Ising model on the star lattice, with J₁, J₂, J₃, J₅ and J₆

The infinite star lattice has sites (0,−5), (−5,0), (5,0), (3,1), (1,3), (0,5), repeated with periods (4,4) and (−4,8), with metric R² = x² + xy + y². Each site has a spin σ = ±1, and H = Σ J σᵢσⱼ, counting each pair once, with couplings labelled by symmetry class.

class | R² | example | pairs per site
1 | 3 | (5,0) to (3,1) | 1
2 | 4 | (3,1) to (1,3) | 1/2
3 | 13 | (5,0) to (1,3) | 2
5 | 27 | (7,0) to (1,3) | 1
6 | 28 | (5,0) to (−1,4) | 1

Bound the ground-state energy per site, E₀, for (J₁, J₂, J₃, J₅, J₆) = (12, 8, 1, −1, −5), (20, −5, 1, −2, 2), (5, 1, −2, −2, 1), (3, 1, −1, −1, 1) and (3, 1, 1, −1, −1).

With spatial averages C = ⟨σᵢσⱼ⟩, the energy per site is E = J₁C₁ + (1/2)J₂C₂ + 2J₃C₃ + J₅C₅ + J₆C₆. An inequality that holds in every state of a small cluster can be averaged over all the cluster's symmetry images. That makes it a linear constraint on these moments in any configuration, periodic or not. Below, a, b, c, … are the values on a cluster's sites, in order, and brackets give the classes of their pairs. Each step adds a constraint that the last optimum violates, and minimizes E again. The steps were picked from a wider search, with the final certificate known.

For (12, 8, 1, −1, −5), E = 12C₁ + 4C₂ + 2C₃ − C₅ − 5C₆. Term by term, E ≥ −24 at the moments (C₁, C₂, C₃, C₅, C₆) = (−1, −1, −1, 1, 1).
On the equilateral triangle a (4,−1), b (5,0), c (3,1) [all pairs in class 1], ⟨(a+b+c)²⟩ = 3 + 6C₁ ≥ 1, as the sum is odd, so L₁ = 1 + 3C₁ ≥ 0. It was −2 at the last optimum; now linear programming gives E ≥ −16 at (−1/3, −1, −1, 1, 1).
On the triangle a (5,0), b (3,1), c (1,3) [ab in class 1; bc in 2; ac in 3], (a+b+c)² ≥ 1 gives L₂ = 1 + C₁ + C₂ + C₃ ≥ 0. It was −4/3; now E ≥ −40/3 at (−1/3, −1, 1/3, 1, 1).
On (7,0), (3,1), (1,3) [bc in 2; ab in 3; ac in 5], (b+c−a)² ≥ 1 gives L₃ = 1 + C₂ − C₃ − C₅ ≥ 0. It was −4/3; now E ≥ −12 at (−1/3, −1, 1/3, −1/3, 1).
On (5,0), (3,1), (−1,4) [ab in 1; bc in 3; ac in 6], (a+b−c)² ≥ 1 gives L₄ = 1 + C₁ − C₃ − C₆ ≥ 0. It was −2/3, but (−1/3, −1/3, −1/3, 1, 1) still reaches −12.
On a (1,−4), b (4,−1), c (0,5), d (−4,3), e (−5,0) [de in 3; ab in 5; bc, cd, ea in 6], one of a = b, b = c, c = d, d ≠ e, e = a must fail. Their failure rates obey (1 − C₅)/2 + 3(1 − C₆)/2 + (1 + C₃)/2 ≥ 1, or L₅ = 3 + C₃ − C₅ − 3C₆ ≥ 0. It was −4/3; now E ≥ −98/9 at (−1/3, −5/9, −1/9, 5/9, 7/9).
The certificate is E + 98/9 = (17/9)L₁ + (23/6)L₂ + (1/6)L₃ + (5/2)L₄ + (5/6)L₅, in which no term is negative. From above, a search of periodic cells suggests σ = −1 only where 7x + y ≡ 1, 2, 3, 5, 9, 10, 18, 19, 23 mod 24 (36-site cell). Per cell 24 of 36, 14 of 18, 40 of 72, 8 of 36 and 4 of 36 pairs are antiparallel, which matches the optimum, so E₀ = −98/9.
Relative to the ordering energy (a uniformly random configuration’s energy minus this one’s), 98/9, the gap went 120%, 47%, 22%, 10%, 10%, 0, and dropping one constraint reopens it to 33% (L₁), 29% (L₂), 1.0% (L₃), 10% (L₄) or 10% (L₅). For general couplings the multipliers are (3J₁ − 2J₂ + 2J₃ − 5J₅ + 2J₆)/9 on L₁, (5J₂ + 4J₃ + 8J₅ − 2J₆)/12 on L₂, (J₂ − 4J₃ − 8J₅ + 2J₆)/12 on L₃, (J₂ − 4J₃ + 4J₅ − 2J₆)/4 on L₄ and (4J₃ − J₂ − 4J₅ − 2J₆)/12 on L₅. Varying J₅ alone, the proof holds for −7/2 ≤ J₅ ≤ −3/4.

For (20, −5, 1, −2, 2), E = 20C₁ − (5/2)C₂ + 2C₃ − 2C₅ + 2C₆. With L₁ to L₅, E ≥ −91/6 at (−1/3, 1, −1, 1, −1).
On the sites of L₃, (a+b−c)² ≥ 1 gives L₆ = 1 − C₂ + C₃ − C₅ ≥ 0. It was −2; now E ≥ −67/6 at (−1/3, 1, −1, −1, −1).
On the sites of L₄, (a+b+c)² ≥ 1 gives L₇ = 1 + C₁ + C₃ + C₆ ≥ 0. It was −4/3, but (−1/3, 1, 1/3, 1/3, −1) still reaches −67/6.
On the sites of L₂, (a+b−c)² ≥ 1 gives L₈ = 1 + C₁ − C₂ − C₃ ≥ 0. It was −2/3; now E ≥ −65/6 at (−1/3, 1/3, 1/3, 1, −1).
On a (−3,4), b (3,1), c (4,−1), d (1,−4), e (−5,0) [bc in 1; ab, cd in 5; de, ea in 6], one of a = b, b ≠ c, c = d, d ≠ e, e ≠ a must fail. Their failure rates obey 2(1 − C₅)/2 + (1 + C₁)/2 + 2(1 + C₆)/2 ≥ 1, or L₉ = 3 + C₁ − 2C₅ + 2C₆ ≥ 0. It was −4/3; now E ≥ −21/2 at (−1/3, 5/9, 1/9, 5/9, −7/9).
The certificate is E + 21/2 = (23/4)L₁ + (3/2)L₆ + (3/2)L₇ + L₈ + (1/4)L₉. Take σ = −1 only where x + y ≡ 0, 1, 3, 5, 7, 8, 11, 16, 21 mod 24 (36-site cell). Per cell 24 of 36, 4 of 18, 32 of 72, 8 of 36 and 32 of 36 pairs are antiparallel, which matches the optimum, so E₀ = −21/2.
Relative to the ordering energy, 21/2, the gap went 44%, 6.3%, 6.3%, 3.2%, 0, and dropping one constraint reopens it to 110% (L₁), 19% (L₆), 6.3% (L₇), 6.3% (L₈) or 3.2% (L₉). The simpler choice of σ = −1 only where x + y ≡ 0, 1, 3 mod 8 (12-site cell) has moments (−1/3, 1, −1/3, −1/3, −1/3), so the certificate's nonzero term is L₉ = 8/3, and it lies (1/4)·(8/3) = 2/3 above the lower bound.

For (5, 1, −2, −2, 1), E = 5C₁ + (1/2)C₂ − 4C₃ − 2C₅ + C₆. With L₁ to L₉, E ≥ −37/6 at (−1/3, −1/3, 1, −1/3, −1).
On (4,−1), (5,0), (1,3) [ab in 1; ac, bc in 3], (a+b−c)² ≥ 1 gives L₁₀ = 1 + C₁ − 2C₃ ≥ 0. It was −4/3; now E ≥ −31/6 at (−1/3, 1/3, 1/3, 1, −1/3).
The certificate is E + 31/6 = (11/12)L₁ + L₃ + (1/2)L₈ + (1/2)L₉ + (5/4)L₁₀. Take σ = −1 only where y ≡ 0, 1, 3, 4, 7, 13 mod 16 (24-site cell). Per cell 16 of 24, 4 of 12, 16 of 48, 0 of 24 and 16 of 24 pairs are antiparallel, which matches the optimum, so E₀ = −31/6.
Relative to the ordering energy, 31/6, the gap went 19%, 0, and dropping one constraint reopens it to 35% (L₁), 13% (L₃), 13% (L₉) or 19% (L₁₀). Dropping just L₈ costs nothing. As C₃ = 1/3 + (1/6)L₁ − (1/2)L₁₀, any configuration within ε of E₀ has 1/3 − (2/5)ε ≤ C₃ ≤ 1/3 + (2/11)ε.

For (3, 1, −1, −1, 1), E = 3C₁ + (1/2)C₂ − 2C₃ − C₅ + C₆. With L₁ to L₁₀, E ≥ −19/6 at (−1/3, −1/3, 1/3, 1/3, −1).
On a (−5,0), b (−4,3), c (0,5), d (4,−1), e (1,−4) [ab in 3; de in 5; bc, cd, ea in 6], one of a = b, b ≠ c, c ≠ d, d = e, e ≠ a must fail. Their failure rates obey (1 − C₃)/2 + 3(1 + C₆)/2 + (1 − C₅)/2 ≥ 1, or L₁₁ = 3 − C₃ − C₅ + 3C₆ ≥ 0. It was −2/3; now E ≥ −3 at (−1/3, 0, 1/3, 2/3, −2/3).
The certificate is E + 3 = (3/4)L₁ + (1/2)L₃ + (1/8)L₉ + (5/8)L₁₀ + (1/4)L₁₁. Take σ = −1 only at (7,−7), (0,−5), (3,−4), (13,−4), (4,−3), (11,−3), (−8,−1), (−3,−1), (5,0), (7,0), (3,1), (8,1), (1,3), (8,3), (−3,4), (11,4), (0,5), (7,5), (0,7), (5,7), (1,8), (3,8), (−8,9), (−3,11), with periods (20,−16), (4,16) (48-site cell). Per cell 32 of 48, 12 of 24, 32 of 96, 8 of 48 and 40 of 48 pairs are antiparallel, which matches the optimum, so E₀ = −3.
Relative to the ordering energy, 3, the gap went 5.6%, 0, and dropping one constraint reopens it to 33% (L₁), 17% (L₃), 1.9% (L₉), 20% (L₁₀) or 5.6% (L₁₁). For general couplings the multipliers are (4J₁ + 3J₂ + 4J₃ + 4J₅ + 2J₆)/12 on L₁, J₂/2 on L₃, (−3J₂ − 6J₅ − 2J₆)/8 on L₉, (−3J₂ − 8J₃ − 2J₅ − 2J₆)/8 on L₁₀ and (J₂ + 2J₅ + 2J₆)/4 on L₁₁. Varying J₆ alone, the proof holds for 1/2 ≤ J₆ ≤ 3/2. Below 1/2 the structure is beaten by σ = −1 only where y ≡ 0, 1, 3, 4, 7, 13 mod 16 (24-site cell), with moments (−1/3, 1/3, 1/3, 1, −1/3). Above 3/2 it is beaten by σ = −1 only where x − y ≡ 1, 2 mod 6 (6-site cell), with moments (−1/3, −1, 1/3, −1/3, −1).

For (3, 1, 1, −1, −1), E = 3C₁ + (1/2)C₂ + 2C₃ − C₅ − C₆. With L₁ to L₁₁, E ≥ −61/18 at (−1/3, −1/3, −1/3, 1, 5/9).
On a (3,1), b (−3,4), c (−5,0), d (1,−4), e (4,−1) [ea in 1; ab, de in 5; bc, cd in 6], one of a = b, b = c, c = d, d = e, e ≠ a must fail. Their failure rates obey 2(1 − C₅)/2 + 2(1 − C₆)/2 + (1 + C₁)/2 ≥ 1, or L₁₂ = 3 + C₁ − 2C₅ − 2C₆ ≥ 0. It was −4/9; now E ≥ −101/30 at (−1/3, −1/5, −7/15, 11/15, 3/5).
On the sites of L₁₀, (a+b+c)² ≥ 1 gives L₁₃ = 1 + C₁ + 2C₃ ≥ 0. It was −4/15; now E ≥ −19/6 at (−1/3, −1/3, −1/3, 1, 1/3).
The certificate is E + 19/6 = (5/12)L₁ + (1/2)L₂ + (1/2)L₁₂ + (3/4)L₁₃. Take σ = −1 only where 4x − y ≡ 1, 5, 7, 11, 16, 19, 23, 28, 32, 37, 41, 44 mod 48 (24-site cell). Per cell 16 of 24, 8 of 12, 32 of 48, 0 of 24 and 8 of 24 pairs are antiparallel, which matches the optimum, so E₀ = −19/6.
Relative to the ordering energy, 19/6, the gap went 7.0%, 6.3%, 0, and dropping one constraint reopens it to 26% (L₁), 5.3% (L₂), 7.0% (L₁₂) or 6.3% (L₁₃). For general couplings the multipliers are (4J₁ − J₂ − 4J₃ + 2J₆)/12 on L₁, (J₂ − 2J₅ + 2J₆)/2 on L₂, J₆ − J₅ on L₆, −J₆/2 on L₁₂ and (4J₃ + 4J₅ − J₂ − 4J₆)/4 on L₁₃. Varying J₂ alone, the proof holds for 0 ≤ J₂ ≤ 4.

The searches whose results were kept took 0.03 s, with candidate clusters and inequalities already listed.